A sum of squares for an Ising model with transverse fields on some sites on two triangles that share a side

Each site has a spin ½ with Pauli matrices X, Y, Z, and a string is a product of these. Enclose the lowest eigenvalue E₀ of
  (a) H = −2Z₁Z₂ − 2Z₁Z₃ − 2Z₂Z₃ − 2Z₂Z₄ − 2Z₃Z₄ − X₁ − 2X₃
  (b) H = Z₁Z₂ + Z₁Z₃ + Z₂Z₃ + Z₂Z₄ + Z₃Z₄ − 2X₂ − X₃ − 3X₄
  (c) H = 2Z₁Z₂ + 2Z₁Z₃ + Z₂Z₃ + 2Z₂Z₄ + 2Z₃Z₄ − 4X₂

Bounds are rounded outwards (lower ones down, upper ones up). Unless stated otherwise, percentages come from the rounded numbers as printed.

(a) Giving each term its own lowest eigenvalue, E₀ ≥ −13. The aim is to write the energy as a constant plus squares A†A, whose means cannot be negative. In A†A, two strings with real coefficients leave a cross term only if they commute, and a relative factor i reverses that. Take
  A₁ = 1 + Z₁Z₂ − 3Z₂Z₃ + Z₂Z₄ + iZ₂Y₃
    A₁†A₁ = 13 + 2Z₁Z₂ − 6Z₂Z₃ + 2Z₂Z₄ − 6Z₁Z₃ + 2Z₁Z₄ − 6Z₃Z₄ − 6X₃
  A₂ = 8 − 10Z₁Z₂ + 2Z₂Z₄ + 3iY₁Z₂
    A₂†A₂ = 177 − 160Z₁Z₂ + 32Z₂Z₄ − 40Z₁Z₄ − 60X₁
Let W = 20A₁†A₁ + A₂†A₂, and compare it with the energy term by term:
operator | coefficient in W | in 60H
Z₁Z₂ | 20·2 − 160 = −120 | −120
Z₁Z₃ | 20·(−6) = −120 | −120
Z₂Z₃ | 20·(−6) = −120 | −120
Z₂Z₄ | 20·2 + 32 = 72 | −120
Z₃Z₄ | 20·(−6) = −120 | −120
X₁ | −60 | −60
X₃ | 20·(−6) = −120 | −120
Z₁Z₄ | 20·2 − 40 = 0 | 0
1 | 20·13 + 177 = 437 | 0
So 60H = W − 437 − 192Z₂Z₄. As ⟨W⟩ ≥ 0 and no string's mean exceeds 1 in size, E₀ ≥ (−437 − 192)/60 = −629/60 ≥ −10.4834.

For an upper bound, take these blocks side by side (unnormalized, with Z = 1 on ↑):
  7|↑↑⟩ + |↓↑⟩ on sites 1 and 2, with ⟨X₁⟩ = 7/25, ⟨Z₁⟩ = ⟨Z₁Z₂⟩ = 24/25, ⟨Z₂⟩ = 1
  6|↑↑⟩ + |↓↑⟩ on sites 3 and 4, with ⟨X₃⟩ = 12/37, ⟨Z₃⟩ = ⟨Z₃Z₄⟩ = 35/37, ⟨Z₄⟩ = 1
A term's mean is the product of its parts' means in the blocks. This gives ⟨H⟩ = −2·(24/25) − 2·(24/25)·(35/37) − 2·(35/37) − 2 − 2·(35/37) − 7/25 − 2·(12/37) = −1933/185 ≤ −10.4486.

Hence −10.4834 ≤ E₀ ≤ −10.4486, a gap of 0.33% of the trial energy's depth below the spectrum's mean (at 0). Numerically (uncertified) E₀ ≈ −10.4528, so the lower bound has 88% of the slack. Of the unrounded lower bound's slack in the ground state, in shares rounded to add up, the squares in turn hold 78%, 22%, and the leftover terms 0%.

(b) Term by term, E₀ ≥ −11. Take
  A₁ = 6 − 5X₂ − 3X₃ + 4iZ₁Y₂ + 5iY₂Z₃ − 3iZ₂Y₃ + 2iY₂Z₄
    A₁†A₁ = 124 − 60X₂ − 36X₃ + 40Z₁Z₂ + 32Z₂Z₃ + 20Z₂Z₄ + 40Z₁Z₃ + 16Z₁Z₄ + 20Z₃Z₄
  A₂ = 1 − Z₁Z₂ + Z₂Z₃ + 4Z₂Z₄ − 4iZ₂Y₄
    A₂†A₂ = 35 − 2Z₁Z₂ + 2Z₂Z₃ + 8Z₂Z₄ − 2Z₁Z₃ − 8Z₁Z₄ + 8Z₃Z₄ − 32X₄
Let W = A₁†A₁ + 2A₂†A₂:
operator | in W | in 36H
Z₁Z₂ | 40 + 2·(−2) = 36 | 36
Z₁Z₃ | 40 + 2·(−2) = 36 | 36
Z₂Z₃ | 32 + 2·2 = 36 | 36
Z₂Z₄ | 20 + 2·8 = 36 | 36
Z₃Z₄ | 20 + 2·8 = 36 | 36
X₂ | −60 | −72
X₃ | −36 | −36
X₄ | 2·(−32) = −64 | −108
Z₁Z₄ | 16 + 2·(−8) = 0 | 0
1 | 124 + 2·35 = 194 | 0
So 36H = W − 194 − 12X₂ − 44X₄. Thus E₀ ≥ (−194 − 12 − 44)/36 = −125/18 ≥ −6.9445.

For an upper bound, take these blocks side by side:
  |↑⟩ on site 1, with ⟨Z₁⟩ = 1
  |↑↑↑⟩ + 2|↑↑↓⟩ + 4|↑↓↑⟩ + 4|↑↓↓⟩ + 3|↓↑↑⟩ + 3|↓↑↓⟩ + 6|↓↓↑⟩ + 4|↓↓↓⟩ on sites 2, 3 and 4, with ⟨X₂⟩ = 98/107, ⟨Z₂⟩ = −33/107, ⟨X₃⟩ = 84/107, ⟨Z₃⟩ = −61/107, ⟨X₄⟩ = 102/107, ⟨Z₂Z₃⟩ = 7/107, ⟨Z₂Z₄⟩ = ⟨Z₃Z₄⟩ = −23/107
This gives ⟨H⟩ = −33/107 − 61/107 + 7/107 − 23/107 − 23/107 − 2·(98/107) − 84/107 − 3·(102/107) = −719/107 ≤ −6.7196.

Hence −6.9445 ≤ E₀ ≤ −6.7196, a gap of 3.3% of the trial energy's depth below the spectrum's mean (at 0). Numerically E₀ ≈ −6.7529, so the lower bound has 85% of the slack. The squares hold 25%, 27%, and the leftover terms 48%.

(c) Term by term, E₀ ≥ −13. H is unchanged by the site permutation (1 4). Average the ground state over the group that this generates, and write ≃ between operators that then have equal means. Then H ≃ 4Z₁Z₂ + 4Z₁Z₃ + Z₂Z₃ − 4X₂. Take
  A₁ = 4 − 5X₂ + 4iZ₁Y₂ + iY₂Z₃
    A₁†A₁ = 58 − 40X₂ + 40Z₁Z₂ + 10Z₂Z₃ + 8Z₁Z₃
Let W = A₁†A₁:
operator | in W | in 10H
Z₁Z₂ | 40 | 40
Z₁Z₃ | 8 | 40
Z₂Z₃ | 10 | 10
X₂ | −40 | −40
1 | 58 | 0
So 10H ≃ W − 58 + 32Z₁Z₃. Thus E₀ ≥ (−58 − 32)/10 = −9.

For an upper bound, take these blocks side by side:
  |↑↓⟩ on sites 1 and 3, with ⟨Z₁⟩ = 1, ⟨Z₃⟩ = ⟨Z₁Z₃⟩ = −1
  |↑↑⟩ + 2|↓↑⟩ on sites 2 and 4, with ⟨X₂⟩ = 4/5, ⟨Z₂⟩ = ⟨Z₂Z₄⟩ = −3/5, ⟨Z₄⟩ = 1
This gives ⟨H⟩ = 2·(−3/5) + 2·(−1) + (−3/5)·(−1) + 2·(−3/5) + 2·(−1) − 4·(4/5) = −9. The bounds meet, so E₀ = −9.